Weighted clusters for a compass-type model on the bond-decorated NbO net, K = −1

Spins 1/2 with Pauli matrices σ = (X, Y, Z) sit on the infinite NbO net with an extra site on every bond. Its 3D cell has nine sites (A1 to A3, B1 to B6), and B5(−1,−1,0) is B5 shifted by (−1,−1,0) cells. Each cell's twelve bonds are equivalent, with K = −1: x-bonds A1–B2, A1–B5(−1,−1,0), A2–B1, A2–B6, A3–B3(0,1,0), A3–B4; y-bonds A1–B1, A1–B6(−1,0,−1), A2–B3, A2–B4(0,0,1), A3–B2, A3–B5.
H = Σ K σᵞᵢσᵞⱼ counts each bond once. Here γ is the bond's own axis. Bound the ground-state energy per site, e.

Bounds are rounded outwards (lower ones down, upper ones up). Gaps and percentages come from the printed numbers.

Let k be the mean of ⟨σᵞσᵞ⟩ over the bonds. Then e = −(4/3)k. A symmetry that permutes the bonds' axes permutes X, Y and Z with them, by a rotation that includes time reversal if the permutation is odd. A site's half of its bonds splits by axis into anticommuting sums, with norms (1, 1) at A1 and (0.5, 0.5) at B1. Their squares add, so e ≥ −(1/3)√(1² + 1²) − (2/3)√(0.5² + 0.5²) ≥ −0.9429.

Any state bounds e from above. These repeat a unit along the given cell vectors, perhaps with commuting or disjoint gates on top, so that interval arithmetic can evaluate them on the infinite lattice.
optimized unit | repeated by | e ≤
nine unentangled spins | (1,0,0) (0,1,0) (0,0,1) | −0.6666
nine spins with 12 commuting gates exp(−iθSᶻSᶻ), one a bond, in local axes | (1,0,0) (0,1,0) (0,0,1) | −0.7813
one 16-site and one 11-site cluster | (1,1,−1) (1,0,1) (0,1,1) | −0.7611
one 14-site and one 13-site cluster joined by six 4-site and one 3-site gate | (1,1,2) (1,0,0) (0,1,−1) | −0.7895

For Anderson's cluster bound, spread one cell's total coupling, −12 for k, over the matching terms in a cluster, to make an operator W. Averaged over its symmetry copies, ⟨W⟩ = 9e in the ground state, so e ≥ λ/9 for its lowest eigenvalue λ. The weights can be tuned, and other terms added with weights that cancel over equivalent places, since neither changes that average. These are six of 44 clusters tried with tuned weights, each the best trade-off of bound and simplicity in its size range, except V, picked as a weaker contrast:
I, B1 with its two neighbours: B1, A1, A2
II, a bond with three of its four neighbours and two further sites: A1, B2, A3, B1, B6(−1,0,−1), A2, A2(−1,0,−1)
III, A1 with its four neighbours and four further sites: A1, B1, B2, B5(−1,−1,0), B6(−1,0,−1), A2, A3, A2(−1,0,−1), A3(−1,−1,0)
IV, a bond with its four neighbours and five further sites: A1, B2, A3, B5(−1,−1,0), A3(−1,−1,0), B5, B1, B6(−1,0,−1), B2(−1,−1,0), A2, A2(−1,0,−1)
V, B1 with its two neighbours and eight further sites: B1, A1, A2, B2, B3, B4(0,0,1), B5(−1,−1,0), A3, A3(0,−1,0), A3(0,0,1), A3(−1,−1,0)
VI, B1 with its two neighbours and eleven further sites: B1, A1, A2, B6(−1,0,−1), B2, B5(−1,−1,0), B6, B3, B4(0,0,1), A3(0,−1,0), A3(0,0,1), A3, A3(−1,−1,0), A2(−1,0,−1)

The table has certified lower bounds on e, with the number of free weights in brackets. The gap is from a row's best bound to the best trial state's energy, relative to that energy's magnitude, 0.7895.
cluster | sites | bonds | equal weights | tuned weights | added pair terms | added four-site terms | gap | seconds
I | 3 | 2 | −0.9429 | none free | none free | not run | 19% | <0.1
II | 7 | 6 | −0.9056 | −0.8672 (3) | −0.8672 (18) | −0.8488 (68) | 7.5% | 0.4
III | 9 | 8 | −0.8921 | −0.8414 (1) | −0.8414 (4) | none free | 6.6% | 0.3
IV | 11 | 10 | −0.9804 | −0.8414 (4) | −0.8265 (37) | not run | 4.7% | 3
V | 11 | 10 | −0.8876 | −0.8465 (2) | −0.8465 (14) | not run | 7.2% | 0.7
VI | 14 | 13 | −0.8956 | −0.8320 (8) | not run | not run | 5.4% | 12
On IV, tuned weights close 73% of the gap from −0.9804 and added pair terms 7.8%. The 9 sites of III beat the 11 of V by 0.0051.

Number the sites of VI from 1 to 14. Each row's terms share its weight evenly.
for | terms | equal weight | mean in a ground state of that W | tuned weight
k | 1–2 | −12/13 | 0.573 | −2.2
k | 1–3 | −12/13 | 0.694 | −1.7
k | 2–4 | −12/13 | 0.528 | −1.3
k | 2–5, 2–6 | −24/13 | 0.497 | −3
k | 3–7 | −12/13 | 0.859 | −0.4
k | 3–8, 3–9 | −24/13 | 0.384 | −1.5
k | 4–14 | −12/13 | 0.814 | −0.5
k | 5–12, 6–13 | −24/13 | 0.836 | −1
k | 8–10, 9–11 | −24/13 | 0.915 | −0.4
Equal weights let k be 0.384 on 3–8 but 0.915 on the equivalent 8–10. Tuning gives these two terms the weights −0.75 and −0.20, and both means become 0.624 in a mixture of the tuned W's lowest states. With these rounded weights, interval Cholesky factorization proves W ≥ −7.4885, so e ≥ −0.8321. The table's −0.8320 comes from a separate certificate, with the weights tuned to seven decimals.

The best lower bound is the table's entry for IV with added pair terms, whose certificate isn't printed. So −0.8265 ≤ e ≤ −0.7895, which is 0.1229 to 0.1599 below the unentangled state's −0.6666. Diagonalizing 9 sites with periods (1,0,0) (0,1,0) (0,0,1) gives an uncertified −0.8077.